A particle in a convex octagon

The vertices are A(0, 0), B(4, 0), C(8, 4), D(9, 6), E(7, 8), F(5, 9), G(3, 7) and H(0, 1). Bound the lowest eigenvalue λ of the continuum −∇² with hard walls.

Bounds are rounded outwards (lower ones down, upper ones up), and mean energies are rounded up. Gaps and errors come from the printed bounds.

Each side has a linear function d that vanishes on it, and a point's distance from it is d/|∇d|.

side | function | length | value at (5, 5) | length/distance
AB | d₁ = y | 4 | 5 | 4/5
BC | d₂ = y + 4 − x | 4√2 | 4 | 2
CD | d₃ = y + 12 − 2x | √5 | 7 | 5/7
DE | d₄ = 15 − x − y | 2√2 | 5 | 4/5
EF | d₅ = 23 − x − 2y | √5 | 8 | 5/8
FG | d₆ = x + 4 − y | 2√2 | 4 | 1
GH | d₇ = 2x + 1 − y | 3√5 | 6 | 5/2
HA | d₈ = x | 1 | 5 | 1/5

The area is S = 46, the perimeter P = 27.494, and the last column adds up to Q = 8.6393. As d₂ + d₆ = 8, the inradius is R ≤ 8/(√2 + √2) ≤ 2.829. With j = 2.4048255… the first zero of J₀, the classical inequalities for convex regions give:

name | inequality | bound
Hersch | λ ≥ (π/2R)² | 0.3083
Makai | λ ≥ (πP/4S)² | 0.2203
Faber–Krahn | λ ≥ πj²/S | 0.3949
Pólya–Szegő | λ ≤ j²Q/2S | 0.5431
Pólya | λ ≤ (πP/2S)² | 0.8815

Next, |∇ψ|² = (1/7)(∂xψ − 2∂yψ)² + (2/3)(∂xψ)² + (1/21)(2∂xψ + 3∂yψ)². The longest chords in these directions are (8/3)×(1, −2) (between G and (17/3, 5/3)), (13/2)×(1, 0) (between D and (5/2, 6)) and (23/8)×(2, 3) (between A and (23/4, 69/8)). On a chord t×v, the squared derivative along v costs at least π²/t², so λ ≥ π²(9/448 + 8/507 + 64/11109) ≥ 0.4108.

Barta's bound is the infimum of −∇²φ/φ for a positive φ. With φ = d₁^0.7 d₂^0.4 d₃^0.6 d₄^0.8 d₅^0.2 d₆^0.7 d₇^0.3 d₈^0.7 that ratio is

0.21/d₁² + 0.48/d₂² + 1.2/d₃² + 0.32/d₄² + 0.8/d₅² + 0.42/d₆² + 1.05/d₇² + 0.21/d₈² − 0.56/(d₁d₂) − 0.84/(d₁d₃) + 1.12/(d₁d₄) + 0.56/(d₁d₅) + 0.98/(d₁d₆) + 0.42/(d₁d₇) − 1.44/(d₂d₃) + 0.16/(d₂d₅) + 1.12/(d₂d₆) + 0.72/(d₂d₇) + 0.56/(d₂d₈) − 0.96/(d₃d₄) + 2.52/(d₃d₆) + 1.8/(d₃d₇) + 1.68/(d₃d₈) − 0.96/(d₄d₅) + 0.48/(d₄d₇) + 1.12/(d₄d₈) − 0.28/(d₅d₆) + 0.28/(d₅d₈) − 1.26/(d₆d₇) − 0.98/(d₆d₈) − 0.84/(d₇d₈).

Exact Bernstein coefficients on 15 triangles show it to be at least 0.358. At (4.6, 4.5), where d = (4.5, 3.9, 7.3, 5.9, 9.4, 4.1, 5.7, 4.6), it is 0.3595. This bound is below Faber–Krahn's.

Crouzeix–Raviart elements prove λ₂ ≥ 0.873, so Temple's bound is mean − variance/(0.873 − mean). The trial states are d₁d₂d₃d₄d₅d₆d₇d₈ times a polynomial. The mean energy and variance below belong to the polynomial that is best for Temple, and Rayleigh's upper bound has its own.

degree | terms | mean | variance | Temple | Rayleigh | gap/Rayleigh | time
0 | 1 | 0.5632 | 0.237 | no bound | 0.5632 | – | 7 ms
1 | 3 | 0.5511 | 0.237 | no bound | 0.5472 | – | 8 ms
2 | 6 | 0.5375 | 0.1746 | 0.0170 | 0.5105 | 97% | 10 ms
4 | 15 | 0.5722 | 0.10086 | 0.2368 | 0.4987 | 53% | 20 ms
6 | 28 | 0.5898 | 0.0754 | 0.3235 | 0.4945 | 35% | 30 ms
8 | 45 | 0.5956 | 0.06467 | 0.3624 | 0.4928 | 26% | 50 ms

Lehmann–Goerisch with 1056 quintic finite-element functions gives 0.4912294 ≤ λ ≤ 0.4912300. Measured from the latter, Temple's error at degree 8 is about 82 times Rayleigh's. At G, with 161.6°, ψ grows as r^1.11, but these polynomials as r².